A particle in a polyiamond of 29 triangles

·· ▼A ▲B ·· ▲C ·· ·· ·· ··
·· ▲D ▼E ▲F ▼G ▲H ▼I ▲J ··
▲K ▼L ▲M ▼N ▲O ▼P ▲Q ▼R ▲S
▼T ▲U ▼V ▲W ▼X ▲Y ▼Z ▲a ··
·· ·· ·· ▼b ·· ▼c ·· ·· ··

These equilateral triangles of side 1 are joined along their common edges. Bound the lowest eigenvalue λ₁ of the continuum −∇² with hard walls. Which corners limit the accuracy?

Bounds are rounded outwards (lower ones down, upper ones up), and the tabulated levels μ are rounded down. Gaps come from the printed bounds.

The area is 29√3/4, so Faber–Krahn gives λ₁ ≥ 1.446. Along the three lattice directions, chord lengths ℓ are at most (5, 5, 4) in N and O; (5, 4, 4) in F, P and X; (4, 4, 4) in G and H. Each chord costs at least π²/ℓ², |∇ψ|² is 2/3 of the three squared derivatives' sum, and no triangle, listed or not, has a smaller Σ1/ℓ² than the first, so λ₁ ≥ (2π²/3)(1/25 + 1/25 + 1/16) ≥ 0.9376.

Crouzeix–Raviart functions are linear on each triangle and match only at edge midpoints. Their lowest level μ obeys μu = 16u − 4s, where s sums u over the other edges of an edge's two triangles. By Collatz–Wielandt, the largest s/u for any positive u on the 34 inner edges bounds μ from below:

edge | u | s | s/u ≤
AB | 8 | 27 | 3.375
BE | 27 | 8 + 32 + 55 = 95 | 3.519
CG | 33 | 62 + 57 = 119 | 3.607
DE | 32 | 27 + 32 + 55 = 114 | 3.563
DL | 32 | 32 + 27 + 55 = 114 | 3.563
EF | 55 | 27 + 32 + 62 + 79 = 200 | 3.637
FG | 62 | 33 + 55 + 79 + 57 = 224 | 3.613
FN | 79 | 55 + 62 + 79 + 91 = 287 | 3.633
GH | 57 | 33 + 62 + 41 + 71 = 207 | 3.632
HI | 41 | 57 + 71 + 18 = 146 | 3.561
HP | 71 | 57 + 41 + 88 + 72 = 258 | 3.634
IJ | 18 | 41 + 24 = 65 | 3.612
JR | 24 | 18 + 47 + 20 = 85 | 3.542
KL | 27 | 32 + 11 + 55 = 98 | 3.630
KT | 11 | 27 + 13 = 40 | 3.637
LM | 55 | 32 + 27 + 79 + 62 = 200 | 3.637
MN | 79 | 79 + 55 + 62 + 91 = 287 | 3.633
MV | 62 | 55 + 79 + 36 + 54 = 224 | 3.613
NO | 91 | 79 + 79 + 88 + 85 = 331 | 3.638
OP | 88 | 71 + 91 + 85 + 72 = 319 | 3.625
OX | 85 | 91 + 88 + 65 + 64 = 308 | 3.624
PQ | 72 | 71 + 88 + 47 + 55 = 261 | 3.625
QR | 47 | 24 + 72 + 55 + 20 = 171 | 3.639
QZ | 55 | 72 + 47 + 50 + 29 = 198 | 3.600
RS | 20 | 24 + 47 = 71 | 3.550
TU | 13 | 11 + 36 = 47 | 3.616
UV | 36 | 62 + 13 + 54 = 129 | 3.584
VW | 54 | 62 + 36 + 65 + 33 = 196 | 3.630
WX | 65 | 85 + 54 + 33 + 64 = 236 | 3.631
Wb | 33 | 54 + 65 = 119 | 3.607
XY | 64 | 85 + 65 + 50 + 32 = 232 | 3.625
YZ | 50 | 55 + 64 + 32 + 29 = 180 | 3.600
Yc | 32 | 64 + 50 = 114 | 3.563
Za | 29 | 55 + 50 = 105 | 3.621

So μ ≥ 16 − 4×171/47 = 68/47, from QR. Liu's bound 1/λ₁ ≤ 1/μ + (0.1893h)² allows for what such functions miss on triangles of side h. With h = 1 it gives λ₁ ≥ 1.375. From above, take a continuous piecewise linear ψ with these values on the lattice with h = 1/2, where dots lie on the wall:

     ·   ·   ·       ·
       ·   1   ·   ·   ·
         ·   3   ·   4   ·   ·   ·
       ·   6   9  11  10   7   4   ·
     ·   7  13  16  17  14   9   4   ·
   ·   6  12  17  19  18  13   7   2   ·
 ·   3   9  13  16  17  14   8   ·   ·   ·
   ·   4   7  10  11  10   7   3   ·
     ·   ·   ·   4   ·   3   ·   ·   ·
               ·   ·   ·   ·
                 ·       ·

With Σψ² = 4394 and Σψψ′ = 11586 over neighbouring pairs, λ₁ ≤ 32(13182 − 11586)/(13182 + 11586) ≤ 2.063. On finer meshes, the same two methods give:

h | edges | μ | lower | upper | gap/upper | time
1/2 | 155 | 1.7299 | 1.703 | 2.052 | 17% | 20 ms
1/4 | 658 | 1.8128 | 1.805 | 1.933 | 6.6% | 30 ms
1/8 | 2708 | 1.845 | 1.843 | 1.893 | 2.6% | 80 ms
1/16 | 10984 | 1.8584836 | 1.858 | 1.878 | 1.1% | 0.9 s (also bounding λ₂ to λ₅)

The finest mesh also proves λ₂ ≥ ρ = 3.89. For a normalized trial state u of energy Λ < ρ and a field σ with div σ = −Λu, let η² = ∫|σ − ∇u|². Lehmann–Goerisch gives 1/λ₁ ≤ 1/Λ + ρη²/(Λ²(ρ − Λ)).

degree | triangles | η² | lower | upper Λ | gap/upper | time
2 | 116 | 0.036 | 1.825 | 1.893 | 3.6% | 20 ms
4 | 116 | 0.0091 | 1.855 | 1.8733 | 0.98% | 30 ms
2 | 256, graded | 0.0050 | 1.8624 | 1.8720 | 0.51% | 30 ms
4 | 396, graded | 4.3×10⁻⁵ | 1.867564 | 1.8676472 | 0.0045% | 80 ms

At a corner of angle θ, ψ grows as r to the power 180°/θ. With degree 4 and no grading, the small triangles that touch singular corners hold these shares of η²:

corner shared by | angle | exponent | share
WXYbc | 300° | 3/5 | 35.1%
BCEFG | 300° | 3/5 | 32.0%
QRSZa | 300° | 3/5 | 20.5%
CGHI | 240° | 3/4 | 4.6%
UVWb | 240° | 3/4 | 4.2%
YZac | 240° | 3/4 | 2.3%
ABDE | 240° | 3/4 | 1.0%
the other four together | – | – | <0.1%

The rest of the mesh holds 0.3%.